A ring of 20 squares around 1/6 of a flux quantum

· · · A B ·
· C D E F G
H I J K L ·
M N O ○ P ·
· Q R S T ·

A flux f = 1/6 threads the hole ○, and the lettered unit squares are field-free, with Neumann walls. Bound the lowest eigenvalue λ₁ of the continuum magnetic Laplacian.

Bounds, including those on the difference between two levels, are rounded outwards (lower ones down, upper ones up). Gaps and that difference come from the printed bounds.

For an upper bound, let ψ have constant modulus, and let its phase change only across the strips from the hole to the outside: P and S of length 1; AEK and MNO of length 3. They add like resistors, to Σ1/length = 8/3, so λ₁ ≤ (π/3)²/(20×8/3) ≤ 0.0206.

From below, split ψ into its means on the squares and a remainder, which costs at least π². That gives 1/λ₁ ≤ 1/a + 1/π², where a is the lowest level of the squares' graph Laplacian, with the phase π/3 on RS. Less 0.00824, that matrix has these Gaussian pivots:

square | neighbours | diagonal | pivot
A | B E | 1.99176 | 1.992
B | A F | 1.99176 | 1.490
C | D I | 1.99176 | 1.992
D | C E J | 2.99176 | 2.490
E | A D F K | 3.99176 | 2.919
F | B E G L | 3.99176 | 2.708
G | F | 0.99176 | 0.622
H | I M | 1.99176 | 1.992
I | C H J N | 3.99176 | 2.867
J | D I K O | 3.99176 | 2.979
K | E J L | 2.99176 | 2.017
L | F K P | 2.99176 | 1.525
M | H N | 1.99176 | 1.375
N | I M O Q | 3.99176 | 2.441
O | J N R | 2.99176 | 1.778
P | L T | 1.99176 | 1.271
Q | N R | 1.99176 | 1.396
R | O Q S | 2.99176 | 1.145
S | R T | 1.99176 | 1.119
T | P S | 1.99176 | 6.4×10⁻⁵

All 20 are positive, so a > 0.00824 and λ₁ ≥ 0.00823. On Crouzeix–Raviart triangles of diameter h:

h | edges | Liu's bound | linear Ritz | gap/Ritz | time
1 | 133 | 0.0090 | 0.0116 | 22% | 10 ms
1/2 | 506 | 0.0096 | 0.0108 | 11% | 30 ms
1/4 | 1972 | 0.00996 | 0.01038 | 4.0% | 60 ms
1/8 | 7784 | 0.01008 | 0.01025 | 1.7% | 0.2 s

Given Liu's bound on a higher level, Lehmann–Goerisch with quartic elements encloses two.

f | graph bound | given | λ₁ | λ₂ | strips' bound
1/10 | 0.00301 | λ₃ ≥ 0.461 | 0.003731 to 0.003732 | 0.2760 to 0.2761 | 3π²/4000 ≤ 0.00741
1/6 | 0.00823 | λ₃ ≥ 0.473 | 0.01016 to 0.01017 | 0.2595 to 0.2596 | π²/480 ≤ 0.0206
1/5 | 0.0116 | λ₃ ≥ 0.479 | 0.01442 to 0.01443 | 0.2496 to 0.2497 | 3π²/1000 ≤ 0.0297
3/10 | 0.0245 | λ₃ ≥ 0.499 | 0.03026 to 0.03027 | 0.2180 to 0.2181 | 27π²/4000 ≤ 0.0667
2/5 | 0.0379 | λ₃ ≥ 0.512 | 0.04678 to 0.04679 | 0.1905 to 0.1906 | 3π²/250 ≤ 0.119
9/20 | 0.0427 | λ₃ ≥ 0.516 | 0.05254 to 0.05255 | 0.1819 to 0.1820 | 243π²/16000 ≤ 0.150
1/2 | 0.0444 | λ₃ ≥ 0.517 | 0.05469 to 0.05471 | 0.1787 to 0.1788 | 3π²/160 ≤ 0.186

At f = 1/2 they avoid crossing by 0.123 to 0.125, and the lower quartic state has these probabilities, in percent and uncertified:

  ·   ·   · 6.9 6.8   ·
  · 6.9 6.6 6.2 6.0 6.3
6.8 6.5 5.9 5.1 3.9   ·
6.4 5.6 4.6   ○ 1.1   ·
  · 4.6 3.0 0.7 0.1   ·